A particle in a polyiamond of 27 triangles

·· ·· ·· ·· ▲A ▼B ▲C ·· ··
▼D ▲E ▼F ▲G ▼H ▲I ▼J ▲K ··
▲L ▼M ▲N ▼O ▲P ▼Q ▲R ▼S ▲T
▼U ▲V ▼W ·· ▼X ▲Y ▼Z ▲a ··

These equilateral triangles of side 1 are joined along their common edges. Bound the lowest eigenvalue λ₁ of the continuum −∇² with hard walls. Then enclose the next levels.

Bounds are rounded outwards (lower ones down, upper ones up), and the tabulated levels μ are rounded down. Gaps and ratios come from the printed bounds.

The area is 27√3/4, so Faber–Krahn gives λ₁ ≥ 1.554. Along the three lattice directions, chord lengths ℓ are at most (4, 4, 4) in H; (5, 4, 3) in N, O, Q and R; (4, 4, 3) in G and I. Each chord costs at least π²/ℓ², |∇ψ|² is 2/3 of the three squared derivatives' sum, and no triangle, listed or not, has a smaller Σ1/ℓ² than the first, so λ₁ ≥ (2π²/3)(1/16 + 1/16 + 1/16) ≥ 1.233.

Crouzeix–Raviart functions are linear on each triangle and match only at edge midpoints. Their lowest level μ obeys μu = 16u − 4s, where s sums u over the other edges of an edge's two triangles. By Collatz–Wielandt, the largest s/u for any positive u on the 32 inner edges bounds μ from below:

edge | u | s | s/u ≤
AB | 15 | 39 + 13 = 52 | 3.467
AH | 39 | 15 + 59 + 64 = 138 | 3.539
BC | 13 | 15 + 29 = 44 | 3.385
CJ | 29 | 13 + 56 + 32 = 101 | 3.483
DE | 16 | 25 + 29 = 54 | 3.375
EF | 25 | 16 + 29 + 42 = 87 | 3.480
EM | 29 | 16 + 25 + 22 + 39 = 102 | 3.518
FG | 42 | 25 + 59 + 63 = 147 | 3.500
GH | 59 | 39 + 42 + 63 + 64 = 208 | 3.526
GO | 63 | 42 + 59 + 56 + 66 = 223 | 3.540
HI | 64 | 39 + 59 + 56 + 72 = 226 | 3.532
IJ | 56 | 29 + 64 + 72 + 32 = 197 | 3.518
IQ | 72 | 64 + 56 + 70 + 65 = 255 | 3.542
JK | 32 | 29 + 56 + 28 = 113 | 3.532
KS | 28 | 32 + 45 + 21 = 98 | 3.500
LM | 22 | 29 + 8 + 39 = 76 | 3.455
LU | 8 | 22 + 6 = 28 | 3.500
MN | 39 | 29 + 22 + 56 + 30 = 137 | 3.513
NO | 56 | 63 + 39 + 30 + 66 = 198 | 3.536
NW | 30 | 39 + 56 + 11 = 106 | 3.534
OP | 66 | 63 + 56 + 70 + 44 = 233 | 3.531
PQ | 70 | 72 + 66 + 44 + 65 = 247 | 3.529
PX | 44 | 66 + 70 + 19 = 155 | 3.523
QR | 65 | 72 + 70 + 45 + 43 = 230 | 3.539
RS | 45 | 28 + 65 + 43 + 21 = 157 | 3.489
RZ | 43 | 65 + 45 + 23 + 19 = 152 | 3.535
ST | 21 | 28 + 45 = 73 | 3.477
UV | 6 | 8 + 11 = 19 | 3.167
VW | 11 | 30 + 6 = 36 | 3.273
XY | 19 | 44 + 23 = 67 | 3.527
YZ | 23 | 43 + 19 + 19 = 81 | 3.522
Za | 19 | 43 + 23 = 66 | 3.474

So μ ≥ 16 − 4×85/24 = 11/6, from IQ. Liu's bound 1/λ₁ ≤ 1/μ + (0.1893h)² allows for what such functions miss on triangles of side h. With h = 1 it gives λ₁ ≥ 1.720. From above, take a continuous piecewise linear ψ with these values on the lattice with h = 1/2, where dots lie on the wall:

                     ·   ·   ·
                   ·   5   5   ·
 ·   ·   ·   ·   ·   9  11   8   ·
   ·   2   5   8  13  17  15   9   ·
     ·   5   9  14  18  19  15   7   ·
   ·   3   7   9  13  17  16  10   3   ·
 ·   2   4   4   ·   9  12   9   ·   ·   ·
   ·   1   2   ·   ·   5   6   3   ·
     ·   ·   ·       ·   ·   ·   ·   ·

With Σψ² = 3813 and Σψψ′ = 9772 over neighbouring pairs, λ₁ ≤ 32(11439 − 9772)/(11439 + 9772) ≤ 2.515. On finer meshes, the same two methods give:

h | edges | μ | lower | upper | gap/upper | time
1/2 | 145 | 2.131 | 2.091 | 2.506 | 17% | 20 ms
1/4 | 614 | 2.2225 | 2.211 | 2.359 | 6.3% | 40 ms
1/8 | 2524 | 2.258 | 2.255 | 2.311 | 2.4% | 90 ms
1/16 | 10232 | 2.2728 | 2.272 | 2.294 | 0.96% | 1.1 s (also bounding λ₂ to λ₉)

The finest mesh also proves λ₂ ≥ ρ = 4.09. For a normalized trial state u of energy Λ < ρ and a field σ with div σ = −Λu, let η² = ∫|σ − ∇u|². Lehmann–Goerisch gives 1/λ₁ ≤ 1/Λ + ρη²/(Λ²(ρ − Λ)).

degree | triangles | η² | lower | upper Λ | gap/upper | time
2 | 108 | 0.03903 | 2.223 | 2.31032 | 3.8% | 30 ms
4 | 108 | 0.0099 | 2.266 | 2.289 | 1.0% | 40 ms
2 | 204, graded | 0.0056 | 2.275 | 2.288 | 0.57% | 20 ms
4 | 300, graded | 4.7×10⁻⁵ | 2.28272 | 2.282833 | 0.0049% | 70 ms

With λ₆ ≥ 9.91 and five trial states of degree 4, the matrix form of the same bound gives:

level | Liu, h = 1/16 | lower | upper | upper over λ₁'s
2 | 4.092 | 4.10688 | 4.10708 | 1.80
3 | 5.756 | 5.77601 | 5.77634 | 2.53
4 | 6.868 | 6.88667 | 6.88696 | 3.02
5 | 8.941 | 8.9669 | 8.9680 | 3.93